How many s, p, d and f electrons does Am⁷³⁺ have?

Am⁷³⁺ (titanium-like americium) has 22 electrons and a fixed nucleus, with H = Σᵢ(−½∇ᵢ² − 95/rᵢ) + W (continuum, nonrelativistic, atomic units), where W sums 1/rᵢⱼ over 231 pairs. Let n count the electrons with orbital angular momentum l. Bound ⟨n⟩ in an exact ground state, of energy E.

Bounds are rounded outwards (lower ones down, upper ones up). The gap and percentages come from the printed numbers.

The Hartree–Fock determinant [Ar] 3d⁴ ⁵D gives E ≤ −21796. So for any number t, a lower bound L on H + tn gives, in the ground state, t⟨n⟩ ≥ L − E ≥ L + 21796. Smearing the 22 electrons to Gaussians of width s lowers their repulsion, and their difference from a screening charge (charges q shaped like exp(−r²/a²)) has a positive Coulomb energy. Dropping that square gives Onsager's inequality W ≥ Σᵢu(rᵢ) − D, with u(r) = maxₛ[Σq erf(r/√(a² + s²))/r − 1/(√(2π)s)] and D = ΣΣqq′/√(π(a² + a′²)). That leaves independent electrons, whose lowest levels we add up. At t = 0, (q, a) = (1.9, 0.016), (6.9, 0.047), (13.1, 0.13) gives D ≤ 2270.98 (the unrounded sum of self-energies near 90.0, 404, 527 and cross terms near 298, 214, 738). At a few radii, with one term for each Gaussian and the smeared electron's self-energy last, adding the terms as rounded:

r | best s | u(r) | screened charge 95 − ru
0.01 | 0.011 | 101 + 159 + 113 − 36 = 337 | 91.6
0.02 | 0.014 | 78 + 150 + 112 − 28 = 312 | 88.8
0.05 | 0.023 | 37.6 + 113.6 + 106.8 − 17.3 = 240.7 | 83.0
0.1 | 0.041 | 19.0 + 67.4 + 91.8 − 9.7 = 168.5 | 78.2
0.2 | 0.078 | 9.5 + 34.4 + 61.4 − 5.1 = 100.2 | 75.0

Lower bounds on the filled levels of −½∇² − 95/r + u are 1s² −4190.84, 2s² −906.51, 2p⁶ −888.49, 3s² −362.63, 3p⁶ −354.75, 3d⁴ −341.07, so E ≥ −19743.68 − 2270.98 ≥ −22015. That gap, 219 or 1.0% of the upper bound's size, gets divided by t, so t can't be small, while a large t distorts the atom.

The term tn shifts every level of one l by t, so t > 0 bounds the count from below and t < 0 from above. Each time the screening is refitted and the levels are refilled. An l that the determinant leaves empty is only lowered. The table has the best t of a round series, and, if that gives information, a smaller and a larger one.

l | t | L | count
s | 200 | −21172 | ≥ 3.1
s | 500 | −19972 | ≥ 3.6
s | 1000 | −18837 | ≥ 2.9
s | −70 | −22435 | ≤ 9.2
s | −150 | −22917 | ≤ 7.5
s | −300 | −24288 | ≤ 8.4
p | 300 | −20130 | ≥ 5.5
p | 700 | −17735 | ≥ 5.8
p | 1500 | −17592 | ≥ 2.8
p | −70 | −22855 | ≤ 15.2
p | −150 | −23815 | ≤ 13.5
p | −300 | −26440 | ≤ 15.5
d | 70 | −21735 | ≥ 0.8
d | 150 | −21417 | ≥ 2.5
d | 300 | −21403 | ≥ 1.3
d | −100 | −22930 | ≤ 11.4
d | −200 | −23973 | ≤ 10.9
d | −500 | −27573 | ≤ 11.6
f | −70 | −22015 | ≤ 3.2
f | −150 | −22015 | ≤ 1.5
f | −300 | −23468 | ≤ 5.6

With the s levels raised by 500, (q, a) = (1.9, 0.016), (6.5, 0.048), (13.3, 0.12) gives D ≤ 2294.96 and, per electron, the lower bounds 1s² −3691.32, 2p⁶ −886.90, 2s² −404.66, 3p⁶ −354.03, 3d⁶ −339.77, so H + tn ≥ −17676.16 − 2294.96 ≥ −19972. Compared with t = 0, the filling has 2 more in 3d, with 2 fewer in 3s. Hence the s count is ≥ (−19972 + 21796)/500 ≥ 3.6.

With the p levels raised by 700, (q, a) = (2.1, 0.017), (7.7, 0.058), (11.9, 0.13) gives D ≤ 2189.17 and, per electron, the lower bounds 1s² −4205.75, 2s² −910.39, 3s² −363.88, 3d¹⁰ −342.02, 4s² −194.46, 2p⁴ −194.02, so H + tn ≥ −15545.24 − 2189.17 ≥ −17735. Compared with t = 0, the filling has 6 more in 3d and 2 more in 4s, with 2 fewer in 2p and 6 fewer in 3p. Hence the p count is ≥ (−17735 + 21796)/700 ≥ 5.8.

With the d levels lowered by 200, (q, a) = (2.2, 0.018), (10.3, 0.061), (9.3, 0.15) gives D ≤ 2253.48 and, per electron, the lower bounds 1s² −4197.35, 2s² −906.23, 2p⁶ −888.69, 3d¹⁰ −541.13, 4d² −384.39, so H + tn ≥ −21719.38 − 2253.48 ≥ −23973. Compared with t = 0, the filling has 6 more in 3d and 2 more in 4d, with 2 fewer in 3s and 6 fewer in 3p. Hence the d count is ≤ (−23973 + 21796)/(−200) ≤ 10.9.

Taking the best rows, and that each count lies between 0 and 22:

l | determinant | certified
s | 2 + 2 + 2 | 3.6 to 7.5
p | 6 + 6 | 5.8 to 13.5
d | 4 | 2.5 to 10.9
f | 0 | 0.0 to 1.5

The lower bounds account for 11.9 of the 22 electrons, or 54%. The table shows a positive mean count for s, p and d, and leaves that open for f.